Density-matrix bounds for the fulvene radical anion (C₆H₆⁻) as it twists about C1–C2, (7e, 6o)

The model geometry is planar C2v, with these bond lengths in Å: C1–C2 1.38; C2–C3, C2–C6 1.43; C3–C4, C5–C6 1.38; C4–C5 1.41; C1–H1, C1–H2 1.08; C3–H3, C6–H6 1.08; C4–H4, C5–H5 1.09. Angles: C3–C2–C1 127°, H1–C1–C2 122°, H3–C3–C2 125°, H4–C4–C3 126°. From there the two halves turn rigidly about C1–C2, until the dihedral H1–C1–C2–C3 is θ = 0°, 20°, 40°, 55°, 70°, 80° and 90°. At each point H is the Coulomb Hamiltonian of 7 electrons in the 6 natural orbitals of a ²B CASSCF/6-31G solution, with 18 inner orbitals (11 a, 7 b) kept full. This finite model is defined by its integrals in double precision, and its lower bounds say nothing about the continuum.

Orbitals at 0° (C2 labels; main atomic weights):
1 (b): π(C–C); C3/C6 2p 38%, C4/C5 2p 32%
2 (b): π(C1–C2, C4–C5); C1/C4/C5 2p 72%, C2 2p 27%
3 (a): π(C3–C4, C5–C6); C3/C6 2p 70%, C4/C5 2p 29%
4 (b): mixed π; C1 2p 59%, C3/C6 2p 22%
5 (a): π*(C–C); C4/C5 2p 70%, C3/C6 2p 29%
6 (b): π*(C–C); C2 2p 43%, C3/C6 2p 39%

E(θ) is H's lowest doublet eigenvalue, in millihartree (mEh) from −230.519 hartree. The correlation energy will mean its depth below Φ, the high-spin determinant of these orbitals with most weight in that state. How do the lower bounds hold up along this path, and what do they prove about its shape?

Energy bounds are rounded outwards (lower ones down, upper ones up). The gaps and percentages that follow come from the printed numbers.

⟨H⟩ is linear in the one- and two-electron density matrices (the moments), so its minimum under conditions that every state obeys is a lower bound, here certified in interval arithmetic. The minimizing moments are called the optimum. With annihilators a, occupations n = a†a and their total N, ⟨B†B⟩ ≥ 0 for any linear combination B of monomials aa (D), a†a† (Q) or a†a (G). For aaa (T1) or a†aa (T2), the three-electron terms cancel in ⟨B†B + BB†⟩ ≥ 0. With S_z = S = 1/2, the sum rules are ⟨X(N↑ − 4)⟩ = ⟨X(N↓ − 3)⟩ = ⟨XS₊⟩ = 0 for X = 1 or a†a.

Full CI gives the trial state Ψ (²B), which is numerically exact, so the gaps below are the lower bounds' own slack.
θ | natural occupations | weight of Φ | correlation energy | E ≤
0° | 1.97 1.95 1.94 1.01 0.06 0.06 | 0.93 | 54.4 | −54.371
20° | 1.97 1.95 1.94 1.01 0.06 0.06 | 0.93 | 53.8 | −50.986
40° | 1.97 1.96 1.95 1.00 0.06 0.06 | 0.93 | 51.6 | −42.261
55° | 1.97 1.96 1.95 1.00 0.06 0.06 | 0.94 | 49.2 | −34.791
70° | 1.97 1.95 1.95 1.00 0.06 0.06 | 0.94 | 48.0 | −29.162
80° | 1.97 1.95 1.95 1.00 0.06 0.06 | 0.94 | 47.8 | −27.061
90° | 1.97 1.95 1.95 1.00 0.06 0.06 | 0.94 | 47.7 | −26.360

Lower bounds, with each gap as a share of the correlation energy:
θ | DQ | DQG | DQG+T1 | DQG+T1+T2
0° | −129.2 (138%) | −61.95 (14%) | −55.923 (2.9%) | −54.518 (0.27%)
20° | −127.0 (141%) | −58.46 (14%) | −52.522 (2.9%) | −51.133 (0.27%)
40° | −121.8 (154%) | −49.26 (14%) | −43.713 (2.8%) | −42.404 (0.28%)
55° | −117.8 (169%) | −41.05 (13%) | −36.081 (2.6%) | −34.914 (0.25%)
70° | −114.1 (177%) | −34.53 (11%) | −30.231 (2.2%) | −29.247 (0.18%)
80° | −112.4 (179%) | −31.98 (10%) | −28.030 (2.0%) | −27.122 (0.13%)
90° | −111.7 (179%) | −31.01 (9.7%) | −27.298 (2.0%) | −26.407 (0.099%)
mean seconds | 0.1 | 0.2 | 0.5 | 2.5

Next is the DQG optimum, uncertified. An eigenvalue is the least value of a condition's mean square over B with coefficients of norm 1 (– if above −10⁻⁵).
θ | DQG gap | largest difference from Ψ's occupations | T1 eigenvalue | T2 eigenvalue | gap closed by T1
0° | 7.579 | 0.020 | −0.012 | −0.017 | 80%
20° | 7.474 | 0.020 | −0.012 | −0.016 | 79%
40° | 6.999 | 0.019 | −0.012 | −0.016 | 79%
55° | 6.259 | 0.018 | −0.011 | −0.015 | 79%
70° | 5.368 | 0.017 | −0.011 | −0.015 | 80%
80° | 4.919 | 0.018 | −0.0099 | −0.015 | 80%
90° | 4.65 | 0.017 | −0.0091 | −0.014 | 80%

At 0°, where the DQG gap is largest in mEh, Ψ has the leading weights |222100⟩ 0.926, |212101⟩ 0.013, |220120⟩ 0.0076 (digits are occupations of that point's natural orbitals, in order). The DQG optimum violates T1, for example on orbitals 1 [π(C–C)], 2 [π(C1–C2, C4–C5)], 3 [π(C3–C4, C5–C6)] and 5 [π*(C–C)]. Take B₁ = a₅↓a₃↓a₂↓ and B₂ = a₅↓a₃↓a₁↓ (braces are anticommutators).
rounded mean of | Ψ | DQG
{B₁†, B₁} = n₂↓n₃↓n₅↓ + (1−n₂↓)(1−n₃↓)(1−n₅↓) = 1 − n₂↓ − n₃↓ − n₅↓ + n₂↓n₃↓ + n₂↓n₅↓ + n₃↓n₅↓ | 0.0045 | 0.0022
{B₂†, B₂} = n₁↓n₃↓n₅↓ + (1−n₁↓)(1−n₃↓)(1−n₅↓) | 0.0071 | 0.0009
{B₁†, B₂} = [n₃↓n₅↓ − (1−n₃↓)(1−n₅↓)]a†₂↓a₁↓ = −(1 − n₃↓ − n₅↓)a†₂↓a₁↓ | 0.0042 | 0.0047
In the last column the cross term's size exceeds the Cauchy–Schwarz limit √(0.0022×0.0009) = 0.0014. For B = B₁ − B₂, ⟨B†B + BB†⟩ = 0.0022 + 0.0009 − 2×0.0047 = −0.0063, against 0.0032 in Ψ. Alone, this 2×2 block gives E ≥ −61.90, closing 0.7% of the gap.

That optimum also violates T2, for example on orbitals 2 [π(C1–C2, C4–C5)], 4 [mixed π] and 6 [π*(C–C)]. Take B₁ = a†₂↑a₆↓a₄↓ and B₂ = a†₂↑a₄↓a₂↓.
rounded mean of | Ψ | DQG
{B₁†, B₁} = (1−n₂↑)n₄↓n₆↓ + n₂↑(1−n₄↓)(1−n₆↓) = n₂↑ − n₂↑n₄↓ − n₂↑n₆↓ + n₄↓n₆↓ | 0.9431 | 0.9233
{B₂†, B₂} = (1−n₂↑)n₂↓n₄↓ + n₂↑(1−n₂↓)(1−n₄↓) | 0.0098 | 0.0003
{B₁†, B₂} = −[(1−n₂↑)n₄↓ − n₂↑(1−n₄↓)]a†₆↓a₂↓ = (n₂↑ − n₄↓)a†₆↓a₂↓ | −0.0471 | −0.0522
In the last column the cross term's size exceeds the Cauchy–Schwarz limit √(0.9233×0.0003) = 0.0166. For B = B₁ + 12B₂, ⟨B†B + BB†⟩ = 0.9233 + 144×0.0003 − 24×0.0522 = −0.2863, against 1.2239 in Ψ. Alone, this 2×2 block gives E ≥ −61.93, closing 0.3% of the gap.

At 90°, Ψ has the leading weights |222100⟩ 0.940, |121111⟩ 0.0095, |211111⟩ 0.0091. The DQG optimum violates T1, for example on orbitals 1, 2 [π(C–C)], 4 [C1 2p] and 5 [π*(C2–C3, C2–C6)]. Take B₁ = a₅↑a₄↓a₂↓ and B₂ = a₅↑a₄↓a₁↓.
rounded mean of | Ψ | DQG
{B₁†, B₁} = n₂↓n₄↓n₅↑ + (1−n₂↓)(1−n₄↓)(1−n₅↑) = 1 − n₂↓ − n₄↓ − n₅↑ + n₂↓n₄↓ + n₂↓n₅↑ + n₄↓n₅↑ | 0.012 | 0.011
{B₂†, B₂} = n₁↓n₄↓n₅↑ + (1−n₁↓)(1−n₄↓)(1−n₅↑) | 0.007 | 0.002
{B₁†, B₂} = [n₄↓n₅↑ − (1−n₄↓)(1−n₅↑)]a†₂↓a₁↓ = −(1 − n₄↓ − n₅↑)a†₂↓a₁↓ | −0.007 | −0.011
In the last column the cross term's size exceeds the Cauchy–Schwarz limit √(0.011×0.002) = 0.005. For B = B₁ + B₂, ⟨B†B + BB†⟩ = 0.011 + 0.002 − 2×0.011 = −0.009, against 0.005 in Ψ. Alone, this 2×2 block, the better of two tried, gives E ≥ −30.90, closing 2.4% of the gap.

One point's lower bound and another's upper bound enclose E(90°) − E(0°), which the trial energies put at 28.011.
conditions | at least | at most | width over that
DQG | −31.01 − (−54.371) = 23.361 | −26.360 − (−61.95) = 35.59 | 44%
DQG+T1 | −27.298 − (−54.371) = 27.073 | −26.360 − (−55.923) = 29.563 | 8.9%
DQG+T1+T2 | −26.407 − (−54.371) = 27.964 | −26.360 − (−54.518) = 28.158 | 0.69%
DQG+T1 proves that 0° is the lowest of these points in this orbital space, whereas DQG cannot rule out 20°.